E⊗e Jahn–Teller model with spin–orbit splitting: which of two sectors lies lower

A doublet (σz = ±1, σ₊ = σ₋† = |↑⟩⟨↓|) couples to the two circular components a and b of an untruncated vibration. In units of a's quantum,
H = a†a + b†b + 0.25σz + 0.2(aσ₊ + a†σ₋) + 0.2(b†σ₊ + bσ₋).
E₁ is the lowest energy among the states that H connects to |0,0,↓⟩ (no quanta in a, none in b), and E₂ the same for |0,1,↓⟩. Enclose E₂ − E₁.

Bounds are rounded outwards (lower ones down, upper ones up), and pivots are rounded down. Gaps come from the printed numbers.

First sector. aσ₊ annihilates |0,0,↓⟩, and b†σ₊ and a†σ₋ alternately generate |0,0,↓⟩, |0,1,↑⟩, |1,1,↓⟩, |1,2,↑⟩, |2,2,↓⟩, …. In this chain d(n) = ⟨n|H|n⟩ and β(n) = ⟨n−1|H|n⟩², counting sites from 0.
|j,j,↓⟩: d(2j) = j + j − 0.25 = 2j − 0.25, β(2j) = 0.04j.
|j,j+1,↑⟩: d(2j+1) = j + (j+1) + 0.25 = 2j + 1.25, β(2j+1) = 0.04(j+1).
Thus d = −0.25, 1.25, 1.75, 3.25, 3.75, 5.25, 5.75, 7.25, … and β = 0, 0.04, 0.04, 0.08, 0.08, 0.12, 0.12, 0.16, ….

Second sector. aσ₊ annihilates |0,1,↓⟩, and b†σ₊ and a†σ₋ alternately generate |0,1,↓⟩, |0,2,↑⟩, |1,2,↓⟩, |1,3,↑⟩, |2,3,↓⟩, ….
|j,j+1,↓⟩: d(2j) = j + (j+1) − 0.25 = 2j + 0.75, β(2j) = 0.04j.
|j,j+2,↑⟩: d(2j+1) = j + (j+2) + 0.25 = 2j + 2.25, β(2j+1) = 0.04(j+2).
Thus d = 0.75, 2.25, 2.75, 4.25, 4.75, 6.25, 6.75, 8.25, … and β = 0, 0.08, 0.04, 0.12, 0.08, 0.16, 0.12, 0.2, ….

In the first sector, ψ = (20, −3) has Σψ² = 409 and Σdψ² = −100 + 11.25 = −88.75, and the links subtract 2(60√0.04) ≥ 24, so ⟨H⟩ ≤ (−88.75 − 24)/409 ≤ −0.275. For any weight q > 0, a link can lower the energy by at most qψ(n)² + (β/q)ψ(n−1)², by a completed square. So H ≥ diag R, with R(n) = d(n) − q(n) − β(n+1)/q(n+1) and q(0) = 0. In the second sector, q(2j) = j and q(2j+1) = j+2 give
R(2j) = 2j + 0.75 − j − 0.04 = j + 0.71,
R(2j+1) = 2j + 2.25 − (j+2) − 0.04 = j + 0.21.
Beyond site 3, R(n) ≥ R(5) = 2.21 ≥ x = 0.696, so there the pivots of H − x, eliminated inwards by p(n) = d(n) − x − β(n+1)/p(n+1), are at least q(n). From q(4) = 2, rounding down:
p(3): 3.554 − 0.08/2 → 3.514
p(2): 2.054 − 0.12/3.514 → 2.019
p(1): 1.554 − 0.04/2.019 → 1.534
p(0): 0.054 − 0.08/1.534 → 0.001
All are positive, so E₂ ≥ 0.696 > −0.275 ≥ E₁.

Conversely, for E₂, ψ = (10, −2) has Σψ² = 104 and Σdψ² = 75 + 9 = 84, and the links subtract 2(20√0.08) ≥ 11.31, so ⟨H⟩ ≤ (84 − 11.31)/104 ≤ 0.699. For E₁, q(2j) = 1.6j and q(2j+1) = 1.6(j+1) give
R(2j) = 2j − 0.25 − 1.6j − 0.025 = 0.4j − 0.275,
R(2j+1) = 2j + 1.25 − 1.6(j+1) − 0.025 = 0.4j − 0.375.
Beyond site 3, R(n) ≥ R(5) = 0.425 ≥ x = −0.278, and from q(4) = 3.2:
p(3): 3.528 − 0.08/3.2 → 3.503
p(2): 2.028 − 0.08/3.503 → 2.005
p(1): 1.528 − 0.04/2.005 → 1.508
p(0): 0.028 − 0.04/1.508 → 0.001
Hence 0.971 ≤ E₂ − E₁ ≤ 0.699 + 0.278 = 0.977.

With more digits, and the two gaps' sum relative to the splitting of about 0.974:
last site kept | E₁ | E₂ | both gaps/splitting | decided | time
1 | [−0.27664, −0.27620] | [0.6971, 0.6985] | 0.0019 | yes | 6 ms
2 | [−0.2765505, −0.2765461] | [0.697791, 0.697805] | 1.9e-5 | yes | 7 ms
3 | [−0.276550076, −0.276550047] | [0.69779379, 0.69779393] | 1.7e-7 | yes | 6 ms
So 0.97434383 ≤ E₂ − E₁ ≤ 0.97434401 from the last row, against 1 without the coupling. The last row's upper states have ⟨a†a⟩ ≈ 1.74e-4, ⟨b†b⟩ ≈ 0.0175 and ⟨σz⟩ ≈ −0.965, against ⟨a†a⟩ ≈ 3.26e-4, ⟨b†b⟩ ≈ 1.03 and ⟨σz⟩ ≈ −0.934 (uncertified).

With the couplings scaled by λ:
λ | E₂ − E₁
0.25 | [0.998, 0.999]
0.5 | [0.993, 0.994]
0.75 | [0.985, 0.986]
1 | [0.974, 0.975]
1.25 | [0.960, 0.961]
1.5 | [0.944, 0.945]
2 | [0.907, 0.908]